Sharing out the kinetic energy in Li₃H₃¹¹⁺ as a trigonal antiprism

Nuclei 1–3 (charge 1) are at height z = 0.48, 0.48 from the z axis, at azimuths 0°, 120° and 240°; nuclei 4–6 (charge 3) are at height z = −0.48, 0.48 from the z axis, at azimuths 60°, 180° and 300°. They are held fixed. An electron in ℝ³, at distances r₁, …, r₆ from them, has H = −½Δ − 1/r₁ − 1/r₂ − 1/r₃ − 3/r₄ − 3/r₅ − 3/r₆ in atomic units. How well do fragments of fewer than 6 nuclei bound its ground energy E from below?

Bounds are rounded outwards (lower ones down, upper ones up). Gaps, and the percentages of them closed, come from the printed bounds.

The point group C₃v makes the sites within {1–3} and {4–6} equivalent. The distances are
site | to 1 | to 2 | to 3 | to 4 | to 5 | to 6
1 | 0 | 0.831 | 0.831 | 1.07 | 1.36 | 1.07
4 | 1.07 | 1.07 | 1.36 | 0 | 0.831 | 0.831

If H is an average of Hamiltonians with charges on fewer sites, E is at least the average of their ground energies, since H's ground state is a trial state for each of these fragments. If each fragment's weight is shared among its images under C₃v, it's enough to match the total charges 3 on {1–3} and 9 on {4–6}. Single atoms do best with charge 12 each and the weights 1/4 and 3/4, which gives E ≥ −72. For more sites, a search with linear programs picks weights, and charges in steps of 0.5. Pairs are certified in spheroidal coordinates, larger fragments by Birman–Schwinger.

With nearest-neighbour pairs:
−½Δ − 6/r₁ − 6/r₂ (sites 0.831 apart) ≥ −26.11, weight 1/4
−½Δ − 6/r₄ − 6/r₅ (sites 0.831 apart) ≥ −26.11, weight 3/4
The charges add up: (1/4)(12) = 3 on {1–3}; (3/4)(12) = 9 on {4–6}. So E ≥ −(1/4)(26.11) − (3/4)(26.11) ≥ −26.11.

With all pairs:
−½Δ − 6/r₁ − 6/r₅ (sites 1.36 apart) ≥ −22.51, weight 1/2
−½Δ − 6/r₄ − 6/r₅ (sites 0.831 apart) ≥ −26.11, weight 1/2
The charges add up: (1/2)(6) = 3 on {1–3}; (1/2)(6) + (1/2)(12) = 9 on {4–6}. So E ≥ −(1/2)(22.51) − (1/2)(26.11) ≥ −24.31.

With triples:
−½Δ − 4/r₁ − 3.5/r₄ − 3.5/r₅ (sites 1.07, 1.36, 0.831 apart) ≥ −15.12, weight 3/13
−½Δ − 4.5/r₁ − 4/r₄ − 4/r₅ ≥ −18.08, weight 6/13
−½Δ − 4/r₄ − 4/r₅ − 4/r₆ (sites 0.831, 0.831, 0.831 apart) ≥ −19.82, weight 4/13
The charges add up: (3/13)(4) + (6/13)(4.5) = 3 on {1–3}; (3/13)(7) + (6/13)(8) + (4/13)(12) = 9 on {4–6}. So E ≥ −(3/13)(15.12) − (6/13)(18.08) − (4/13)(19.82) ≥ −17.94.

With quadruples:
−½Δ − 3/r₁ − 3/r₄ − 3/r₅ − 3/r₆ (sites 1.07, 1.36, 1.07, 0.831, 0.831, 0.831 apart) ≥ −16.30, weight 1
Its images average to H, so E ≥ −16.30.

All 6 nuclei together, with 14 Sturmian shells each, give −16.219 ≤ E ≤ −16.192 in 2.9 s. Gaps are measured from −16.192.
fragments | site sets tried | lower | gap/(−E) | previous gap closed | added time
atoms | 2 | −72 | 345% | – | –
nearest-neighbour pairs | 2 | −26.11 | 61% | 82% | 0.2 s
all pairs | 4 | −24.31 | 50% | 18% | 0.3 s
triples | 6 | −17.94 | 11% | 78% | 13 s
quadruples | 4 | −16.30 | 0.67% | 94% | 22 s
About 16% of the last gap is slack in the fragments' own floors, judging by uncertified energies.

By weight, the chosen pairs are 1.10 apart, against 1.03 over all 15 pairs. Searching again without one pair and its equivalents takes −24.31 to −42.72 for {4,5} and −25.01 for {1,5}. The pair bound lets each fragment choose its own state, with these uncertified moments:
state | ⟨−½Δ⟩ | ⟨1/r⟩ at 1–3 | ⟨1/r⟩ at 4–6
{1,5}, charges 6, 6 | 17.6 | 3.34 | 3.34
{4,5}, charges 6, 6 | 15.9 | – | 3.50
all 6 | 4.7 | 0.947 | 2.00
On average they pay 16.8 of kinetic energy for 41.1 of attraction, where the real state pays 4.7 for 20.9.

The nuclei repel by at least 59.48, so the −26.11 from nearest-neighbour pairs, unlike the atoms' bound, puts this geometry above −4.5, the energy of Li²⁺ and 5 distant bare nuclei.